Boundary terms in a cluster bound for the infinite-U Hubbard model on the zigzag ladder at n = 1/3

Spin-½ electrons move on an infinite one-dimensional lattice, and the operators c are projected so that no site is doubly occupied. The bonds are of two types:
  α (first neighbours): j–(j+1), with t = −1
  β (second neighbours): j–(j+2), with t = 0.5
Each site has four bonds.

  H = −Σ_bonds t T_ij,

with T_ij = Σ_σ (c†_iσ c_jσ + h.c.) and n_i = n_i↑ + n_i↓. There are n = 1/3 electrons per site, and e is the ground-state energy per site.

Take 6 consecutive sites, numbered 1 to 6. Which equalities between the means of equivalent operators raise its lower bound on e most, starting from equal weights?

Bounds are rounded outwards (lower ones down, upper ones up). Gaps and percentages come from the printed numbers.

Averaging a ground state over the lattice's symmetries keeps its energy and gives equivalent terms equal means. So if a cluster operator h has the same total coefficient, for each type of term, as one cell of H − μ Σ n_i, then e − (1/3)μ = ⟨h⟩, which is at least the lowest level λ of h over all sectors of particle number and Sᶻ. Each bound has its own best μ, and a cluster's means refer to a mixture of the lowest states of h with the right density. The cluster has the bonds α 12 23 34 45 56, β 13 24 35 46. Equal weights give
  h = 0.2(T_12 + T_23 + T_34 + T_45 + T_56) − 0.125(T_13 + T_24 + T_35 + T_46) − μ[(1/6)(n_1 + n_2 + n_3 + n_4 + n_5 + n_6)],
and e ≥ −0.8446 at μ ≈ −1.67. The largest sector has 90 states. Some of the means that should agree are (uncertified)
  T_12 −0.588, T_23 −0.626, T_34 −0.522;
  T_13 0.530, T_24 0.489;
  n_1 0.255, n_2 0.376, n_3 0.369.

Upper bounds come from trial states. Uncorrelated sites, filled at random, have energy 0. A Fermi sea with one fixed spin direction on each site (a net spin of 0.17 per site) gives e ≤ −0.6891. Matrix-product states of bond dimension 16, 40 and 100 give e ≤ −0.7438, −0.7458 and −0.7462. A gap is the distance from a lower bound to −0.7462, relative to the energy 0.7462 gained over the uncorrelated sites.

If operators F and G are equivalent in the lattice, a multiple of F − G may be added to h, and the best one forces ⟨F⟩ = ⟨G⟩. Below, operators are averaged over the permutations generated by (1 6)(2 5)(3 4). We write S_i for the spin at i and S_ij = ½ c†_i σ c_j + h.c. (σ being the Pauli matrices). For the five types of operator whose means disagree most, among simple ones on up to three orbitals, imposing just the most violated relation gives
  n_1 T_23 − n_3 T_45, with mean 0.149: e ≥ −0.8212;
  n_2 − n_1, with mean 0.121: e ≥ −0.8374;
  n_1 T_34 − n_2 T_45, with mean 0.117: e ≥ −0.8339;
  S_3·S_45 − S_1·S_23, with mean 0.111: e ≥ −0.8212;
  T_34 − T_23, with mean 0.104: e ≥ −0.8406.
Each step below makes such trials and keeps the best, reoptimizing all coefficients.
step | F | G | ⟨F⟩, ⟨G⟩ before | both after | lower bound | its rise as a share of the starting gap
1 | n_1 T_23 | n_3 T_45 | −0.047, −0.196 | −0.099 | −0.8212 | 24%
2 | n_2 T_35 | n_3 T_46 | 0.162, 0.108 | 0.133 | −0.8184 | 2.8%
3 | T_23 | T_12 | −0.549, −0.583 | −0.563 | −0.8174 | 1.0%
4 | T_24 | T_13 | 0.515, 0.502 | 0.505 | −0.8171 | 0.3%
5 | n_2 | n_3 | 0.336, 0.330 | 0.333 | −0.8170 | 0.1%
6 | T_14 | T_25 | −0.465, −0.469 | −0.466 | −0.8170 | 0%

Steps 1, 2 and 6 bring in operators that h did not contain. Rounded to three decimals, the final certificate, at μ = −1.615, adds to h
  0.373(n_1 T_23 − n_3 T_45) + 0.004(n_2 T_35 − n_3 T_46) + 0.098(T_23 − T_12) + 0.053(T_24 − T_13) + 0.018(n_2 − n_3) + 0.01(T_14 − T_25).
With 0, 1, 2, … electrons the lowest levels are about 0.00, −0.277, −0.279, −0.13, 0.15, 0.86, 1.61. The proved minimum gives e ≥ −0.2787 − 1.615 × 1/3 ≥ −0.8171. Keeping more decimals of the minimum gives −0.8170.

Optimizing the weights of H's terms imposes 5 relations and gives −0.8173. Whole families add to that:
family | more relations | lower bound | share of that gap closed
+ T_ij | 1 | −0.8170 | 0.4%
+ n_i n_j | 4 | −0.8170 | 0.4%
+ S_i·S_j | 4 | −0.8170 | 0.4%
+ n_k T_ij | 14 | −0.8170 | 0.4%
+ S_k·S_ij | 14 | −0.8170 | 0.4%
+ the families on up to two orbitals together | 9 | −0.8170 | 0.4%
+ the families on up to three orbitals together | 55 | −0.8170 | 0.4%
The single families' largest mismatches at the optimized weights are T_14 −0.461 against T_25 −0.475; n_1 n_4 0.097 against n_2 n_5 0.090; S_2·S_5 −0.067 against S_1·S_4 −0.073; n_3 T_26 0.136 against n_2 T_15 0.129; S_2·S_15 −0.097 against S_3·S_26 −0.102.
The families n_k n_i n_j and n_k S_i·S_j, with 18 relations in all, gain next to nothing alone and have no row. The last row took <0.1 s from a warm start, and the six chosen relations reach 100% of its gain over their starting point.

The gap 0.0708 of the best bound splits among the terms of H by the difference of their uncertified means:
term | coefficient per site | mean in the bound | in the best trial state | part of the gap
T_ij on α bonds | 1 | −0.564 | −0.539 | 0.025
T_ij on β bonds | −0.5 | 0.505 | 0.414 | 0.046

Result: −0.8170 ≤ e ≤ −0.7462, a gap of 9.5%. The lower bound comes from step 6, as worked above. The best mean-field energy found, −0.6891, is too high by 0.0571 to 0.1279.